Second-order bounds on the electron repulsion of NaO

NaO has a bond of 2.05 Å, with z pointing from Na to O. Ĥ is the Coulomb Hamiltonian of 7 electrons (12 more are frozen) in 9 orbitals: 5σ² 6σ² 2π³ of Hartree–Fock (ROHF) in cc-pVTZ, and the 5 virtual combinations with the largest summed exchange integrals with them. Its rounded integrals define a finite-basis problem, not the continuum one. Energies are in Eh, with totals counted from E(ROHF) = −236.695 Eh. The spin-averaged Fock levels are 5σ −1.045 (94% on O), 6σ −0.349 (98% on O), 2π −0.337/−0.070, 3π 4.397/4.466, 7σ 4.437 and 1δ 4.492/4.511. Percentages are uncertified weights of orbitals on atoms and, below, of vectors in excitations i → a of the ROHF determinant (only the largest are listed).

ψ is the lowest of 1512 ²B₂ states (in C₂v), and A is the electron repulsion, Σ1/r_ij over pairs of the 7 active electrons (in Eh). Operators are projected on these states. Enclose ⟨A⟩ in ψ with a width quadratic in the error of the trial states φ: configuration interaction with at most a given number of unpaired electrons, the seniority. A sharp floor under the second level may be used. Bounds are rounded outwards. Widths are taken from the printed bounds; other table entries, intermediate steps and diagnostics use unrounded values.

As exceptions, shares of the width and ratios quoted in the text come from the printed numbers. The bound s on the sine of φ's angle to ψ is rounded up.

On the ²B₂ states, verified factorizations give A₋ = 13.26 ≤ A ≤ A₊ = 20.39. The second ²B₂ level (85% 2π → 3π), rounded down, is β = 3.923. A verified Cholesky factorization of Ĥ − β plus a rank-one term proves that only ψ lies below it (this step needs the whole matrix, and is not timed below). Let E and a be the means in φ, r = (Ĥ − E)φ, σ = ‖r‖ and f = (A − a)φ. By Temple and Eckart, the sine of φ's angle to ψ is at most s = σ/√(σ² + (β − E)²).

For x ⊥ φ, subtracting [Ĥ, |x⟩⟨φ| − |φ⟩⟨x|] from A leaves ⟨A⟩ unchanged since ψ is an eigenstate (the hypervirial theorem). In φ, the mean becomes a′ = a − 2⟨r, x⟩ and the spread ρ = ‖f − Kx‖, where K is Ĥ − E projected off φ. Splitting ψ along and across φ then puts ⟨A⟩ between a′ ∓ 2sρ + s²(A∓ − a′ ∓ 2σ‖x‖), and solving Kx ≈ f removes the term linear in s.

Seniority 3 has E = −0.0385 and σ = 0.2855, so s = 0.2855/√(0.2855² + 3.9615²) ≈ 0.0719. It has a = 13.4792, ‖f‖ = 0.6028 and ⟨r, f⟩ = 0.0815. On f, K has mean 7.4886 and root mean square 7.7844, so the best multiple is x = (7.4886/7.7844²) f = 0.124 f, with ρ = 0.6028×√(1 − (7.4886/7.7844)²) ≈ 0.165. With x minimizing ρ among m vectors f, Kf, …:
m | ms | ρ | ‖x‖ | a′ | 2sρ | lower | upper
0 | – | 0.603 | 0 | 13.4792 | 0.0867 | 13.39 | 13.61
1 | 10 | 0.165 | 0.0745 | 13.4590 | 0.0237 | 13.434 | 13.519
2 | 23 | 0.0435 | 0.0914 | 13.4607 | 0.00626 | 13.453 | 13.504
4 | 41 | 0.00601 | 0.0936 | 13.4612 | 0.000865 | 13.459 | 13.499
8 | 65 | 0.000177 | 0.0936 | 13.4612 | 2.54×10⁻⁵ | 13.459 | 13.498
16 | 100 | 3.02×10⁻⁷ | 0.0936 | 13.4612 | 4.34×10⁻⁸ | 13.459 | 13.498

At m = 4 the bounds are 13.4612 − 0.000865 − 0.00517×(0.201 + 0.053) and 13.4612 + 0.000865 + 0.00517×(6.929 + 0.053). The two terms in ρ are then 4.3% of the width, against 79% at m = 0. The last x is 27% 5σ → 1δ, 25% 2π → 3π and 8.3% 6σ → 7σ, and its largest contributions to a′ − a are −0.0098 (6σ 2π → 3π 7σ) and −0.0080 (6σ 2π → 3π 1δ).

Diagonalization gives 13.46341, from which these errors are counted. Each row uses the first m within 15% of its best width, and the last column divides its width by 0.0834, the distance from ROHF's 13.5468 to the uncertified true 13.4634 (A₋ or A₊ marks a bound no better than that):
φ | dimension | σ | s | error of a | of the last a′ | width at m = 0 | m used | lower | upper | relative width
ROHF | 1 | 0.623 | 0.157 | 0.083 | −0.012 | 0.63 | 4 | 13.43 | 13.63 | 2.4
seniority 1 | 112 | 0.509 | 0.129 | 0.059 | −0.0085 | 0.47 | 4 | 13.44 | 13.58 | 1.7
seniority 3 | 772 | 0.285 | 0.0719 | 0.016 | −0.0022 | 0.22 | 4 | 13.459 | 13.499 | 0.48
seniority 5 | 1372 | 0.0252 | 0.00634 | 0.00015 | −9.6×10⁻⁶ | 0.016 | 8 | 13.46339 | 13.46369 | 0.0036

From seniority 1 to seniority 5, s falls 20-fold, the plain width 29-fold and the corrected one 470-fold. The ROHF value, 13.546775, is first excluded by seniority 3, and seniority 5 proves that correlation in this space lowers ⟨A⟩ by 0.08308 to 0.08339 Eh.

Changing Na–O from 2.05 Å, with new orbitals, seniority 5 gives:
Na–O | ROHF | range | s | m | ρ | a′ | lower | upper
1.80 Å | 13.595 | [13.32, 20.27] | 0.0062 | 8 | 0.00016 | 13.51074 | 13.51073 | 13.51101
2.40 Å | 13.472 | [13.09, 20.55] | 0.0063 | 8 | 0.00021 | 13.38949 | 13.38947 | 13.38978
2.80 Å | 13.42 | [12.97, 20.63] | 0.0063 | 8 | 0.00031 | 13.33847 | 13.33845 | 13.33877
3.30 Å | 13.389 | [12.91, 20.65] | 0.0063 | 8 | 0.00033 | 13.30888 | 13.30886 | 13.30918

So ⟨A⟩ falls at each step from 1.80 Å to 3.30 Å.